Two spinless fermions in a double well, in one dimension

Two spinless fermions (ħ = m = 1) move in the continuum on the whole line, in the potential v(x) = −4 exp(−(x + 1.5)²) − 4 exp(−(x − 1.5)²). They have the softened dipolar repulsion w(r) = 1/(r² + 0.5625)^(3/2). E is the lowest level, and E′ the second level.

Bounds, including those on v, orbital energies and Onsager's cost, are rounded outwards (lower ones down, upper ones up). Gaps come from the printed numbers.

Cutting the line at ±8 with Neumann conditions can only lower E, and v ≥ −0.001 outside. With one or two particles out there, their repulsion dropped and the rest bounded as below, the energy is at least −2.814 − 0.001 = −2.815 or −2 × 0.001 = −0.002. So a lower bound for |x| < 8 holds on the whole line, up to −2.815.

Inside the cuts, orbitals 1 to 4 have energies of at least −2.8137, −2.7541, −1.0055, −0.5867. Dropping w gives E ≥ −2.8137 − 2.7541 = −5.5678.

Onsager: w is positive definite, so the two particles with countercharges 0.7 and 0.7 at −1.5 and 1.5 have energy ≥ 0, self-terms included. In place of their repulsion, v gains 0.7w(|x + 1.5|) + 0.7w(|x − 1.5|), at a cost of ½(2 + 0.7² + 0.7²)w(0) + 0.49w(3) ≤ 3.549. The new levels inside the cuts give E ≥ −1.688 − 1.574 − 3.549 = −6.811, worse than dropping w.

A preliminary trial state gives E ≤ −5.51. Bazley's inequality w ≥ P[P(w + c)⁻¹P]⁻¹P − c holds for any projection P and shift c > 0. If P keeps the orbital products with energy under the cutoff −5.51 + c, all others stay at or above −5.51, and a finite matrix gives the bound. For the orbitals (1,2) alone, ⟨w⟩ ≈ 0.723 − 0.672 ≈ 0.051 would become 1/0.6456 − 1.5 ≈ 0.049 at c = 1.5. The cutoff −4.01 keeps one state and gives −5.519. The final trial state's main configurations in the first eight orbitals have these uncertified weights.
orbitals | energy | in that matrix's lowest state | in the final trial state
(1,2) | −2.8137 − 2.7541 = −5.5678 | 1.0000 | 0.9993
(2,3) | −2.7541 − 1.0055 = −3.7596 | left out | 0.0006
all others | – | under 0.0005 | 0.0001

Rayleigh–Ritz with walls at ±8 gives upper bounds, and gaps are relative to w's effect, 0.0499.
c | cutoff | Neumann states | lower | upper | gap | time
1.5 | −4.01 | 1 | −5.5187 | −5.5161 | 5.2% | 30 ms
2 | −3.51 | 3 | −5.51829 | −5.51738 | 1.8% | 30 ms
3 | −2.51 | 11 | −5.51807 | −5.51756 | 1.0% | 30 ms
5 | −0.51 | 30 | −5.51794 | −5.51778 | 0.32% | 40 ms
10 | 4.49 | 130 | −5.517907 | −5.517892 | 0.030% | 60 ms
So −5.517907 ≤ E ≤ −5.517892. The trial state has ⟨w⟩ ≈ 0.0483 and largest natural occupations 1.000, 1.000, under 0.001, under 0.001, with 1.00 and 1.00 particles nearest to x = −1.5 and 1.5.

The same method encloses the other states.
state | bound without w (inside the cuts) | main orbitals and weight | lower | upper | minus E
second level | −3.8192 | (1,3), 87% | −3.6285268 | −3.6285178 | [1.8893652, 1.8893892]
third level | −3.7596 | (2,3), 83% | −3.5469643 | −3.5469549 | [1.9709277, 1.9709521]

Other repulsions give:
w | E | E′ − E
0.1/(r² + 0.5625)^(3/2) | [−5.56258, −5.56257] | [1.77124, 1.77126]
0.25/(r² + 0.5625)^(3/2) | [−5.55495, −5.55494] | [1.80067, 1.80069]
0.5/(r² + 0.5625)^(3/2) | [−5.54241, −5.54240] | [1.83937, 1.83940]
1.5/(r² + 0.5625)^(3/2) | [−5.49407, −5.49406] | [1.91828, 1.91831]